Rydberg blockade on an 11-site patch of the triangular lattice, at detuning Δ = 6

11 atoms sit on a triangular grid of spacing 1:
 1   2   3   4
   5   6   7
 8   9  10  11
A radius of 1.3 blockades 20 pairs: 1–2, 1–5, 2–3, 2–5, 2–6, 3–4, 3–6, 3–7, 4–7, 5–6, 5–8, 5–9, 6–7, 6–9, 6–10, 7–10, 7–11, 8–9, 9–10, 10–11. No such pair may be doubly excited. In units of half the Rabi frequency, H = −Σ σˣᵢ − Δk on the allowed configurations, where k counts excited atoms and Δ = 6. Bound the lowest energy E₀.

Bounds, including those on Hψ/ψ, ⟨k⟩ and the cliques' levels, are rounded outwards (lower ones down, upper ones up). Widths come from the printed bounds.

Keeping the blockade only inside the cliques {1}, {2,3,6}, {4}, {5,8,9}, {7,10,11} enlarges the space, which can only lower the energy. Each clique is then a superatom whose drive grows as √size, with lowest level −(6 + √(36 + 4×3))/2 > −6.465 and −(6 + √(36 + 4×1))/2 > −6.163, so E₀ ≥ −3×6.465 − 2×6.163 = −31.721.

Off-diagonal elements are ≤ 0, so E₀ ≥ min Hψ/ψ for any ψ > 0 (Barta). The N(k) configurations with k excitations leave at most F(k) atoms free to be excited. Take ψ = 2.8ᵏ. Then Hψ/ψ (last column) is lowest for an excited set that leaves the most free:
k | N | such a set | its free atoms | F | −k/2.8 − 6k − 2.8F ≥
0 | 1 | {} | {1…11} | 11 | −30.8
1 | 11 | {1} | {3,4,6…11} | 8 | −28.76
2 | 35 | {1,8} | {3,4,6,7,10,11} | 6 | −29.52
3 | 38 | {1,4,8} | {6,10,11} | 3 | −27.48
4 | 13 | {1,4,6,8} | {11} | 1 | −28.23
5 | 1 | {1,4,6,8,11} | {} | 0 | −31.79
So this ψ gives E₀ ≥ −31.79. From above, ψ = 15ᵏ weights the rows by N×225ᵏ, mostly k = 4 (5.46%) and k = 5 (94.47%). The unrounded weights give ⟨k⟩ ≥ 4.9439, so E₀ ≤ −(6 + 2/15)⟨k⟩ ≤ −30.32.

Now let ψ be any function of k. Barta gives E₀ ≥ −30.86 if every ratio r(k) = ψ(k+1)/ψ(k) has F(k)r(k) ≤ 30.86 − 6k − k/r(k−1). Rounding each down:
  r(0) = 30.86/11 → 2.805
  r(1) = (30.86 − 6 − 1/2.805)/8 → 3.062
  r(2) = (30.86 − 12 − 2/3.062)/6 → 3.034
  r(3) = (30.86 − 18 − 3/3.034)/3 → 3.957
  r(4) = (30.86 − 24 − 4/3.957)/1 → 5.849
and finally 30.86 − 30 − 5/5.849 ≈ 0.0052 ≥ 0. This is a tridiagonal eigenproblem with squared off-diagonals (k+1)F(k) = 11, 16, 18, 12, 5. Rayleigh's upper bound replaces F(k) by its mean (k+1)N(k+1)/N(k), giving 11, 2²×35/11 ≈ 12.7, 3²×38/35 ≈ 9.77, 4²×13/38 ≈ 5.47, 5²×1/13 ≈ 1.92.

Or each excited atom brings its own factor:
atoms | neighbours | factor | true occupation ≈
1, 4, 8, 11 | 1: {2,5} | 5.86 | 0.97
2, 3, 9, 10 | 2: {1,3,5,6} | 0.31 | <0.0001
5, 7 | 5: {1,2,6,8,9} | 0.16 | <0.0001
6 | 6: {2,3,5,7,9,10} | 5.86 | 0.97
Of the 99 configurations, none is worse than the first of these three:
  none excited, all free: −5×5.86 − 4×0.31 − 2×0.16 ≥ −30.860
  {1,4,6,8,11} excited, none free: −30 − 5/5.86 ≥ −30.854
  {1,3,8,10} excited, none free: −24 − 2/5.86 − 2/0.31 ≥ −30.793
So E₀ ≥ −30.860, against −31.79 with one factor.

Barta's and Rayleigh's bounds, each optimized separately, with parameters counted after symmetry and widths relative to the 0.811814 that driving provably gains below −30:
  ψ(k), from the two tridiagonal eigenvalues (5 parameters): [−30.8556, −30.3279], 65%
  a factor per excited atom (4 parameters): [−30.8530, −30.8118], 5.1%
  × a function of k (8 parameters): [−30.8135, −30.8118], 0.21%
  × a factor per free atom (11 parameters): [−30.811857, −30.811814], 0.0053%
  × pair factors at distance 2 in the blockade graph (18 parameters): [−30.811833, −30.811814], 0.0023%
  eigenvector (all 99 configurations): [−30.811815, −30.811814]

Eigenvectors also give E₀ ≥ −29.5953 at Δ = 5.75 and −32.0309 at 6.25. By concavity in Δ, the ground state's ⟨k⟩ lies between 4(30.811814 − 29.5953) = 4.866056 and 4(32.0309 − 30.811814) = 4.876344. So a measurement finds the one maximum independent set with probability ≥ ⟨k⟩ − 4 ≥ 0.866056 (numerically 0.88).